A local energy with a node for a hindered plane rotor

A plane rotor has H = −d²/dθ² + V with V = −9 cos θ − 9 cos 2θ, on 2π-periodic functions and in units of its rotational constant. E₀ < E₁ < … are its levels among states even in θ. Bound the excited level E₁.

Bounds are rounded outwards (lower ones down, upper ones up). Gaps and percentages come from the rounded numbers as printed.

With c = cos θ ∈ [−1, 1], V = −18c² − 9c + 9.

Let ξ = P exp(−∫W dθ) have one node in 0 < θ < π. States that vanish at ξ's node form a subspace of codimension one, on which Barta's argument works on each side, so E₁ ≥ inf U with U = Hξ/ξ = V + W′ − W² + (2WP′ − P″)/P. W is chosen to cancel the pole, and primes mean d/dθ.

Take P = c − 15/16 and W = (128c/31) sin θ. Then
  2WP′ − P″ = 256c³/31 − 225c/31 = (256c²/31 + 240c/31)(c − 15/16)
  V + W′ − W² = 16384c⁴/961 − 25746c²/961 − 9c + 151/31
  U = 16384c⁴/961 − 17810c²/961 − 39c/31 + 151/31
  U + 5/4 = (c − 3/4)²[(16384/961)(c + 3/4)² + 622/961] + (2787/7688 − 276c/961) ≥ 0
so E₁ ≥ −5/4 > −1.3.

Upper bound. The eigenvalues of H on any two-dimensional subspace, its Ritz values, lie above E₀ and E₁ in turn. Take φ = 1 and the orthogonal χ = c. Matrix elements are taken as (g, Hh) = ∫(g′h′ + Vgh). Averaging over the normalized measure, ⟨cⁿ⁺²⟩/⟨cⁿ⟩ = (n + 1)/(n + 2) and odd moments vanish, so ⟨c²⟩ = 1/2 and ⟨c⁴⟩ = 3/8. Then
  (φ, Hφ) = ⟨−18c² − 9c + 9⟩ = −9 + 9 = 0
  (φ, Hχ) = ⟨−18c³ − 9c² + 9c⟩ = −9/2
  (χ, Hχ) = ⟨−18c⁴ − 9c³ + 8c² + 1⟩ = −27/4 + 4 + 1 = −7/4
  ‖χ‖² = ⟨c²⟩ = 1/2
The Ritz values solve E(E + 7/2) = 81/2, so E₀ ≤ −7/4 − √((7/4)² + 81/2) = −7/4 − √697/4 < −8.3 and E₁ ≤ −7/4 + √((7/4)² + 81/2) = √697/4 − 7/4 < 4.9.

So −1.3 ≤ E₁ ≤ 4.9, a gap of 39% of the spacing E₁ − E₀ (16.0). Numerically (uncertified) E₁ ≈ 2.49. On the same scale the lower bound misses it by 24%, and the upper by 15%.